Bounds on an excitation energy: two C–C σ bonds and one lone pair of the molecule CCC(C)S with its C2–C3 bond stretched to 2.00 Å

The molecule C₄H₁₀S (SMILES CCC(C)S, with its heavy atoms numbered from the left), with its C2–C3 bond stretched from 1.53 to 2.00 Å. Bond lengths in Å: C3–C4 1.52. We keep 6 electrons in 5 localized RHF/6-31G orbitals, and freeze the other 44. Filled in the mean field: 1 = σ(C3–C4), 2 = p(S), 3 = σ(C2–C3). Empty: 4 = σ*(C2–C3), 5 = σ*(C3–C4).
H = Σ h_pq E_pq + ½ Σ (pq|rs) (E_pq E_rs − δ_qr E_ps), where E_pq = a†_p↑ a_q↑ + a†_p↓ a_q↓. It is defined by these rounded integrals, in millihartree, with h_pq = h_qp and (pq|rs) = (qp|rs) = (rs|pq). Any others are small, and are set to zero.
h11 = −2595, h22 = −1718, h33 = −2182, h44 = −1730, h55 = −1651, h12 = 35, h13 = −103, h14 = 22, h15 = −204, h23 = −62, h24 = 34, h25 = 26, h34 = 285, h35 = −29, h45 = 16
(11|11) = 689, (11|22) = 227, (11|33) = 363, (11|44) = 368, (11|55) = 625, (22|22) = 464, (22|33) = 216, (22|44) = 214, (22|55) = 225, (33|33) = 545, (33|44) = 521, (33|55) = 361, (44|44) = 541, (44|55) = 368, (55|55) = 616
(13|13) = 16, (14|14) = 18, (15|15) = 151, (24|24) = 5, (34|34) = 155, (35|35) = 16, (45|45) = 19
(11|12) = 7, (11|13) = 8, (11|14) = 7, (11|15) = 12, (11|23) = 9, (11|24) = −12, (11|25) = −16, (11|34) = −110, (11|35) = 27, (11|45) = −7, (22|12) = −4, (22|13) = −3, (22|14) = 6, (22|15) = 24, (22|23) = 6, (22|24) = 23, (22|25) = 13, (22|34) = −32, (22|35) = −6, (22|45) = 10, (33|13) = 22, (33|14) = −25, (33|15) = 78, (33|24) = −24, (33|25) = −7, (33|34) = −15, (33|45) = −6, (44|13) = 16, (44|14) = −21, (44|15) = 85, (44|23) = −3, (44|24) = −26, (44|25) = −7, (44|34) = 4, (55|12) = 6, (55|13) = 5, (55|14) = 8, (55|15) = 3, (55|23) = 9, (55|24) = −12, (55|25) = −16, (55|34) = −113, (55|35) = 20
(12|15) = −6, (13|14) = −15, (13|15) = 13, (13|34) = −11, (13|35) = 12, (13|45) = −14, (14|15) = −7, (14|35) = −11, (14|45) = 15, (15|23) = 4, (15|24) = −4, (15|25) = 4, (15|34) = −44, (15|35) = −7, (15|45) = 9, (23|34) = −13, (24|34) = −5, (25|34) = 3, (34|35) = −4, (34|45) = −6, (35|45) = −16

How far is the third singlet level above the first, and what is that state made of? Answer with proved bounds. The answer is for this Hamiltonian, not the real molecule. The exact low levels and their states were computed first, by diagonalization. No proof relies on them, but they were used to pose the problem, and help to choose where to start, which bounds to try or keep and when to stop. A ket such as |2u2d0⟩ is the normalized, spin-adapted configuration with those occupations n1, n2, …, where u and d are single electrons that raise and lower the running spin by ½ (Condon–Shortley phases, creators in orbital order). Numbers are shown rounded, so 0.00 need not be exactly zero, and bounds are rounded outwards. Any number whose inputs aren't all shown comes from unrounded values, and a list of the lowest or largest may stop within a tie.

Setting up
E₁ ≤ E₂ ≤ … are the levels of H on the 50 singlet configurations of 6 electrons.
Measure energies from ⟨22200|H|22200⟩ = 2h11 + 2h22 + 2h33 + (11|11) + (22|22) + (33|33) + 4(11|22) + 4(11|33) + 4(22|33) − 2(13|13) = −2·2595 − 2·1718 − 2·2182 + 689 + 464 + 545 + 4·227 + 4·363 + 4·216 − 2·16 = −8100. The mean field of |22200⟩, F_pq = h_pq + Σ_r n_r [(pq|rr) − ½(pr|rq)], has F11 = −742, F22 = −368, F33 = −495, F44 = 298, F55 = 604, F12 = 38, F13 = −79, F23 = −38 and F45 = 21, with the rest at most 2 in size.
The lowest diagonal energies:
  |22200⟩ at 0
  ⟨2u2d0|H|2u2d0⟩ = F44 − F22 − (22|44) + 2(24|24) = 298 + 368 − 214 + 2·5 = 462 (p(S) → σ*(C2–C3))
  ⟨22ud0|H|22ud0⟩ = F44 − F33 − (33|44) + 2(34|34) = 298 + 495 − 521 + 2·155 = 582 (σ(C2–C3) → σ*(C2–C3))
  |u22d0⟩ at 708

A lower bound on E₄
The bootstrap with a penalty was tried first, without success. Bounds on E₄, E₅, E₆ and E₇ were sought with four model spaces from a greedy search, and the one below was picked for a wide gap, favouring fewer states to follow. Gershgorin's theorem, with positive weights w, comes from a square (w_g c_f ± w_f c_g)² in the amplitudes of each two coupled configurations. Outside a chosen model space, it puts H above the diagonal matrix G_f = H_ff − R_f/w_f, with R_f = Σ |H_fg| w_g over the others outside. If the model space has m configurations, then by min-max level m + 1 is at least the lowest row G_f.
Take |22200⟩, |2u2d0⟩ and |22ud0⟩ as the model space. Equal weights give:
  |u22d0⟩: 708 − (130 to |u2d20⟩ + 88 to |022ud⟩ + 37 to |02220⟩ + 212 to 19 others) = 241
  |2u20d⟩: 747 − (155 to |2u02d⟩ + 78.4 to |2uudd⟩ + 68 to |2udud⟩ + 365 to 21 others) = 80.6
  |2ud20⟩: 906 − (151 to |0ud22⟩ + 65 to |uud2d⟩ + 64 to |20220⟩ + 431 to 24 others) = 195
The other 44 rows are at least 228. So E₄ ≥ 80. No weights can lift every row above a configuration's second-order energy, the lowest root of t = H_ff − Σ H_fg²/(H_gg − t), since each neighbour g needs w_g ≥ |H_fg| w_f/(H_gg − t). The lowest root, for |u22d0⟩, is t = 708 − 130²/(1148 − t) − 88²/(1645 − t) − 33²/(1200 − t) − … = 659. The true limit for weights is 587 (computed), the lowest level outside the model space if every coupling is made negative. To reach a target t, start at w = 1 and keep raising each weight to the first whole number above R_f/(H_ff − t).
Take the target t = 570, which bisection finds to be the highest multiple of 5 that weights of up to 40 reach. 11 rows fall short, the worst needing 467/138 = 3.4 for |u22d0⟩, 666/177 = 3.8 for |2u20d⟩ and 541/200 = 2.7 for |22u0d⟩. The weights settle at 34 for |u22d0⟩; 27 for |22u0d⟩; 26 for |2u20d⟩; 16 for |22020⟩ and |u2d20⟩; 14 for |u2dud⟩; 12 for |220ud⟩; 2 to 11 for 34 more; 1 elsewhere. For example:
  |u22d0⟩: 708 − (130·16 to |u2d20⟩ + 88·7 to |022ud⟩ + 1955 to 20 others)/34 = 571
  |22u0d⟩: 770 − (113·12 to |220ud⟩ + 29·26 to |2u20d⟩ + 3277 to 22 others)/27 = 570
So E₄ ≥ 570.

Trial states for E₁, E₂ and E₃
The eigenvalues θ₁ ≤ θ₂ ≤ … of H in a trial space of selected configurations (Ritz values) bound the levels from above. Their unit vectors φ_k, with the largest coefficient positive, have residuals r_k = (H − θ_k)φ_k outside that space. Select |22200⟩, |2u2d0⟩ and |22ud0⟩, and follow three states. Their matrix's lower triangle:
  |22200⟩: 0
  |2u2d0⟩: −2.8, 462
  |22ud0⟩: 1.4, 31, 582
Then θ = (0.0, 454.5, 589.54) and |r|² = (54100, 43100, 40900). Here φ₁ = 1.00|22200⟩ + 0.01|2u2d0⟩ + …; φ₂ = 0.97|2u2d0⟩ − 0.24|22ud0⟩ − 0.01|22200⟩; φ₃ = 0.97|22ud0⟩ + 0.24|2u2d0⟩ + …. Lehmann's bound is Temple's for m states at once. If level m + 1 is at least β > θ_m, then levels 1 to m are at least the eigenvalues, in order, of the matrix L_kl = θ_k δ_kl − r_k·r_l/√((β − θ_k)(β − θ_l)). With β = 570, which isn't above θ₃, there's no bound yet.
Large residuals:
  |22020⟩: H_ff = 898, r₁ = 1.00·155 + 0.0063·18 − 0.0028·28 = 155, r₂ = 10, r₃ = 32
  |20220⟩: H_ff = 1491, r₁ = 4.5, r₂ = −0.972·72 − 0.0068·5 = −70, r₃ = −17
  |u22d0⟩: H_ff = 708, r₁ = 2.4, r₂ = −52, r₃ = 0.972·63 − 0.24·38 + 0.0012·2.8 = 52
  |u220d⟩: H_ff = 1023, r₁ = 0.15, r₂ = 9.7, r₃ = −0.972·74 − 0.24·8 = −74
  |u202d⟩: H_ff = 1924, r₁ = 0.21, r₂ = 18, r₃ = −0.972·77 = −75
  |02202⟩: H_ff = 1799, r₁ = 1.00·151 = 151, r₂ = −1.0, r₃ = 0.18
  |02ud2⟩: H_ff = 2384, r₁ = −0.42, r₂ = −36, r₃ = 0.972·151 = 147
  |0u2d2⟩: H_ff = 2264, r₁ = 0.95, r₂ = 0.972·151 = 147, r₃ = 36
Add all but |20220⟩ and |02202⟩, the best six of these for the windows on E₁, E₂ and E₃. Then θ = (−26.1, 430.9, 548.4) and |r|² = (28700, 16500, 6790). With β = 570, L11 = −26.09 − 28740/596 = −74.3, L22 = 430.9 − 16460/139 = 312.5, L33 = 548.4 − 6790/21.6 = 234, L12 = 1053/√(596·139) = 3.7, L13 = 1650/√(596·21.6) = 15 and L23 = −3070/√(139·21.6) = −56. Its eigenvalues give E₁ ≥ −76, E₂ ≥ 205 and E₃ ≥ 341. From here, aim for a window of at most 2 on E₃ − E₁.
The largest |r| are 149 on |02202⟩, 67 on |20220⟩ and 52 on |u2dud⟩. Totals above each cut:
  above 30: nine configurations, gain 16, 14, 3.7, share 94%, 81%, 46%
  above 20: 15 configurations, gain 17, 16, 9.4, share 99%, 90%, 91%
  above 10: 23 configurations, gain 17, 17, 9.7, share 99.5%, 98%, 97%
  above 5: 32 configurations, gain 17, 17, 9.9, share 99.94%, 99.9%, 99.9%
Here the gains are second-order estimates, and the shares are parts of |r|², for each state in turn. This step's goal is to bring the window on E₃ below 0.92. Of the cuts on |r| that were tried (100, 50, 30, 20, 10 and 5), take the highest that meets the goal. Add all above 5, and then any whose new residuals are above it, which takes the trial space from nine to 43 configurations. Then θ = (−42.4464, 411.1324, 536.3369) and |r|² = (6.31, 31.7, 17.7). With β = 570, L11 = −42.44645 − 6.31/612.4 = −42.45675, L22 = 411.1324003 − 31.7/159 = 410.933, L33 = 536.33695 − 17.7/33.7 = 535.81, L12 = −3.90/√(612.4·159) = −0.012, L13 = 1.49/√(612.4·33.7) = 0.010 and L23 = −5.68/√(159·33.7) = −0.078. Its eigenvalues give E₁ ≥ −42.4568, E₂ ≥ 410.932 and E₃ ≥ 535.81.

Result
E₃ lies in [535.81, 536.337] and E₁ lies in [−42.4568, −42.4464]. So the excitation energy, E₃ − E₁, is between 535.81 + 42.4464 = 578.2564 and 536.337 + 42.4568 = 578.7938, or in [15.735, 15.750] eV. Diagonalization gives E₃ − E₁ = 578.76 (computed).

The state of E₃
Here φ₁ = 0.98|22200⟩ − 0.16|22020⟩ − 0.08|02202⟩ − 0.04|u2dud⟩ + …; φ₂ = 0.92|2u2d0⟩ − 0.28|22ud0⟩ + 0.21|u22d0⟩ + 0.10|2ud20⟩ + …; φ₃ = 0.84|22ud0⟩ + 0.34|2u2d0⟩ − 0.33|u22d0⟩ − 0.15|22u0d⟩ + …. As E₂ ≤ 411.1325 and E₄ ≥ 570, every other level is at least 33.6 from θ₃. The part of φ₃ on those levels is then at most |r| over that distance, so φ₃ is within arcsin(4.21/33.66) = 0.13 radians of the true state. Angles obey the triangle inequality, so in the true state these configurations have the weights:
  |22ud0⟩: cos²(arccos 0.841 ± 0.13), in [0.58, 0.82]
  |2u2d0⟩: cos²(arccos 0.339 ± 0.13), in [0.04, 0.21]
  |u22d0⟩: cos²(arccos 0.332 ± 0.13), in [0.04, 0.21]

A second case: two C–C σ bonds and one lone pair of the molecule CCC(C)S with its C2–C3 bond stretched to 2.35 Å

The molecule C₄H₁₀S (SMILES CCC(C)S, with its heavy atoms numbered from the left), with its C2–C3 bond stretched from 1.53 to 2.35 Å. Bond lengths in Å: C3–C4 1.52. We keep 6 electrons in 5 localized RHF/6-31G orbitals, and freeze the other 44. Filled in the mean field: 1 = σ(C3–C4), 2 = p(S), 3 = σ(C2–C3). Empty: 4 = σ*(C2–C3), 5 = σ*(C3–C4).
Now H has these integrals:
h11 = −2559, h22 = −1702, h33 = −1973, h44 = −1670, h55 = −1611, h12 = 35, h13 = −86, h14 = 10, h15 = −190, h23 = −76, h24 = 32, h25 = 25, h34 = 315, h35 = −29, h45 = 16
(11|11) = 688, (11|22) = 228, (11|33) = 344, (11|44) = 345, (11|55) = 624, (22|22) = 461, (22|33) = 209, (22|44) = 208, (22|55) = 225, (33|33) = 482, (33|44) = 467, (33|55) = 340, (44|44) = 493, (44|55) = 343, (55|55) = 615
(13|13) = 16, (14|14) = 18, (15|15) = 151, (23|23) = 3, (24|24) = 7, (25|25) = 2, (34|34) = 156, (35|35) = 15, (45|45) = 17
(11|12) = 6, (11|13) = 6, (11|14) = 12, (11|15) = 13, (11|23) = 13, (11|24) = −13, (11|25) = −15, (11|34) = −118, (11|35) = 27, (11|45) = −6, (22|12) = −5, (22|13) = −3, (22|14) = 6, (22|15) = 23, (22|23) = 7, (22|24) = 30, (22|25) = 12, (22|34) = −37, (22|35) = −6, (22|45) = 10, (33|13) = 22, (33|14) = −23, (33|15) = 70, (33|24) = −27, (33|25) = −7, (33|34) = −20, (33|45) = −5, (44|13) = 15, (44|14) = −19, (44|15) = 76, (44|23) = −2, (44|24) = −30, (44|25) = −6, (44|34) = 6, (44|35) = −2, (55|12) = 6, (55|13) = 3, (55|14) = 12, (55|15) = 2, (55|23) = 13, (55|24) = −13, (55|25) = −16, (55|34) = −119, (55|35) = 20
(12|15) = −5, (12|35) = 2, (12|45) = −2, (13|14) = −16, (13|15) = 14, (13|34) = −12, (13|35) = 11, (13|45) = −13, (14|15) = −8, (14|25) = −2, (14|35) = −10, (14|45) = 14, (15|23) = 5, (15|24) = −5, (15|25) = 3, (15|34) = −45, (15|35) = −8, (15|45) = 10, (23|34) = −17, (23|45) = 2, (24|25) = 2, (24|34) = −6, (25|34) = 3, (34|35) = −5, (34|45) = −6, (35|45) = −15

How far is the third singlet level above the first, and what is that state made of? Answer with proved bounds. Again the exact levels and states were used to pose the problem, and help to choose where to start, which bounds to try or keep and when to stop.

Setting up
E₁ ≤ E₂ ≤ … are the levels of H on the 50 singlet configurations of 6 electrons.
Measure energies from ⟨22200|H|22200⟩ = 2h11 + 2h22 + 2h33 + (11|11) + (22|22) + (33|33) + 4(11|22) + 4(11|33) + 4(22|33) − 2(13|13) − 2(23|23) = −2·2559 − 2·1702 − 2·1973 + 688 + 461 + 482 + 4·228 + 4·344 + 4·209 − 2·16 − 2·3 = −7751. The mean field of |22200⟩ has F11 = −743, F22 = −370, F33 = −404, F44 = 189, F55 = 599, F12 = 36, F13 = −64, F23 = −43 and F45 = 25, with the rest at most 2 in size.
The lowest diagonal energies:
  |22200⟩ at 0
  ⟨2u2d0|H|2u2d0⟩ = F44 − F22 − (22|44) + 2(24|24) = 189 + 370 − 208 + 2·7 = 365 (p(S) → σ*(C2–C3))
  ⟨22ud0|H|22ud0⟩ = F44 − F33 − (33|44) + 2(34|34) = 189 + 404 − 467 + 2·156 = 438 (σ(C2–C3) → σ*(C2–C3))
  |22020⟩ at 605, |u22d0⟩ at 623

A lower bound on E₄
A short sum of squares and the bootstrap with a penalty were tried first, without success. Bounds on E₄, E₅, E₆ and E₇ were sought with six model spaces from a greedy search, and the one below was picked for a wide gap, favouring fewer states to follow. Another on E₄ reached β = 473 (computed), but the simpler proof is kept.
Take |22200⟩, |2u2d0⟩ and |22ud0⟩ as the model space. Equal weights give:
  |22020⟩: 605 − (151 to |02022⟩ + 79 to |u2d20⟩ + 78 to |u2udd⟩ + 251 to 17 others) = 46
  |u22d0⟩: 623 − (141 to |u2d20⟩ + 75 to |022ud⟩ + 44 to |02220⟩ + 228 to 24 others) = 135
  |2ud20⟩: 670 − (151 to |0ud22⟩ + 68 to |20220⟩ + 58 to |22020⟩ + 412 to 25 others) = −19
The other 44 rows are at least 60. So E₄ ≥ −19. The lowest root, for |22020⟩, is t = 605 − 58²/(670 − t) − 79²/(928 − t) − 151²/(2406 − t) − … = 535. The true limit for weights is 440 (computed).
Take the target t = 425, which bisection finds to be the highest multiple of 5 that weights of up to 40 reach. 10 rows fall short, the worst needing 559/180 = 3.1 for |22020⟩, 488/198 = 2.5 for |u22d0⟩ and 689/245 = 2.8 for |2ud20⟩. The weights settle at 38 for |22020⟩; 31 for |u22d0⟩; 23 for |2ud20⟩; 22 for |u2d20⟩; 20 for |22u0d⟩; 16 for |u2dud⟩; 14 for |220ud⟩; 2 to 13 for 34 more; 1 elsewhere. For example:
  |22020⟩: 605 − (79·22 to |u2d20⟩ + 58·23 to |2ud20⟩ + 3645 to 18 others)/38 = 428
  |u22d0⟩: 623 − (141·22 to |u2d20⟩ + 17·38 to |22020⟩ + 2316 to 25 others)/31 = 427
So E₄ ≥ 425.

Trial states for E₁, E₂ and E₃
Select |22200⟩, |2u2d0⟩ and |22ud0⟩, and follow three states. Their matrix's lower triangle:
  |22200⟩: 0
  |2u2d0⟩: −1.4, 365
  |22ud0⟩: 1.4, 33, 438
Then θ = (0.0, 352.303, 450.71) and |r|² = (55000, 43600, 42000). Here φ₁ = 1.00|22200⟩ + …; φ₂ = 0.93|2u2d0⟩ − 0.36|22ud0⟩ − 0.01|22200⟩; φ₃ = 0.93|22ud0⟩ + 0.36|2u2d0⟩ + …. With β = 425, which isn't above θ₃, there's no bound yet.
Large residuals:
  |22020⟩: H_ff = 605, r₁ = 1.00·156 − 0.0035·38 + 0.0042·24 = 156, r₂ = 7.9, r₃ = 45
  |20220⟩: H_ff = 1254, r₁ = 6.6, r₂ = −0.933·86.3 − 0.0052·7 = −81, r₃ = −31
  |u22d0⟩: H_ff = 623, r₁ = −0.32, r₂ = −0.93·36 − 0.36·49 = −51, r₃ = 33
  |u220d⟩: H_ff = 1020, r₁ = −2.6, r₂ = 20, r₃ = −0.933·77 − 0.36·8 − 0.0018·2.8 = −75
  |u202d⟩: H_ff = 1629, r₁ = 0.28, r₂ = 29, r₃ = −0.933·80 = −75
  |02202⟩: H_ff = 1793, r₁ = 1.00·151 = 151, r₂ = −0.78, r₃ = 0.27
  |02ud2⟩: H_ff = 2235, r₁ = −0.54, r₂ = −54, r₃ = 0.933·151 = 141
  |0u2d2⟩: H_ff = 2163, r₁ = 0.63, r₂ = 0.933·151 = 141, r₃ = 54
Add all but |20220⟩ and |02202⟩, the best six of these for the windows on E₁, E₂ and E₃. Then θ = (−38.1, 329.0, 416.3) and |r|² = (28600, 16100, 7630). With β = 425, L11 = −38.1 − 28600/463 = −100, L22 = 329.05 − 16075/95.95 = 161.5, L33 = 416.35 − 7630/8.65 = −466, L12 = 1430/√(463·95.95) = 6.8, L13 = 2360/√(463·8.65) = 37 and L23 = −5260/√(95.95·8.65) = −183. Its eigenvalues give E₁ ≥ −519, E₂ ≥ −97 and E₃ ≥ 210. From here, aim for a window of at most 1 on E₃ − E₁.
The largest |r| are 147 on |02202⟩, 76 on |20220⟩ and 49 on |u2dud⟩. Totals above each cut:
  above 30: nine configurations, gain 16, 15, 5.7, share 96%, 77%, 58%
  above 20: 14 configurations, gain 17, 17, 8.7, share 97%, 88%, 83%
  above 10: 26 configurations, gain 17, 19, 10, share 99.8%, 98%, 99%
  above 3: 35 configurations, gain 17, 19, 10, share 99.98%, 99.96%, 99.9%
This step's goal is to bring the window on E₁ below 0.46. Of the cuts on |r| that were tried (100, 50, 30, 20 and 10), take the highest that meets the goal. Add all above 10, and then any whose new residuals are above it, which takes the trial space from nine to 39 configurations. Then θ = (−55.068, 305.248, 405.601) and |r|² = (99.4, 175, 71.1). With β = 425, L11 = −55.06837 − 99.41/480.07 = −55.27544, L22 = 305.2483 − 175/120 = 303.79, L33 = 405.601 − 71.13/19.4 = 401.93, L12 = −80.9/√(480.07·120) = −0.34, L13 = −33.0/√(480.07·19.4) = −0.34 and L23 = −72.7/√(120·19.4) = −1.5. Its eigenvalues give E₁ ≥ −55.277, E₂ ≥ 303.76 and E₃ ≥ 401.95.
The largest |r| are 9.3 on |ud202⟩, 6.6 on |u02d2⟩ and 4.0 on |20202⟩. This step's goal is to bring the window on E₃ below 0.73. Of the cuts on |r| that were tried (5, 3 and 2), take the highest that meets the goal. Add all above 3, which takes the trial space from 39 to 45 configurations. Then θ = (−55.1231, 305.1324, 405.5550) and |r|² = (13.1, 15.0, 13.7). With β = 425, L11 = −55.1231 − 13.14/480 = −55.1505, L22 = 305.13241 − 15.0/120 = 305.007, L33 = 405.5550 − 13.737/19.445 = 404.8485, L12 = 6.94/√(480·120) = 0.029, L13 = 3.23/√(480·19.445) = 0.033 and L23 = −10.4/√(120·19.445) = −0.22. Its eigenvalues give E₁ ≥ −55.1506, E₂ ≥ 305.006 and E₃ ≥ 404.84.

Result
E₃ lies in [404.84, 405.555] and E₁ lies in [−55.1506, −55.1231]. So the excitation energy, E₃ − E₁, is between 404.84 + 55.1231 = 459.9631 and 405.555 + 55.1506 = 460.7056, or in [12.516, 12.537] eV. Diagonalization gives E₃ − E₁ = 460.67 (computed).

The state of E₃
Here φ₁ = 0.97|22200⟩ − 0.24|22020⟩ − 0.08|02202⟩ − 0.04|u2dud⟩ + …; φ₂ = 0.89|2u2d0⟩ − 0.34|22ud0⟩ + 0.20|u22d0⟩ + 0.15|2ud20⟩ + …; φ₃ = 0.87|22ud0⟩ + 0.37|2u2d0⟩ − 0.18|u22d0⟩ − 0.17|22020⟩ + …. As E₂ ≤ 305.1325 and E₄ ≥ 425, every other level is at least 19.4 from θ₃. The part of φ₃ on those levels is then at most |r| over that distance, so φ₃ is within arcsin(3.71/19.4) = 0.2 radians of the true state. Angles obey the triangle inequality, so in the true state these configurations have the weights:
  |22ud0⟩: cos²(arccos 0.872 ± 0.2), in [0.57, 0.91]
  |2u2d0⟩: cos²(arccos 0.365 ± 0.2), in [0.02, 0.30]
  |u22d0⟩: cos²(arccos 0.180 ± 0.2), in [0.00, 0.14]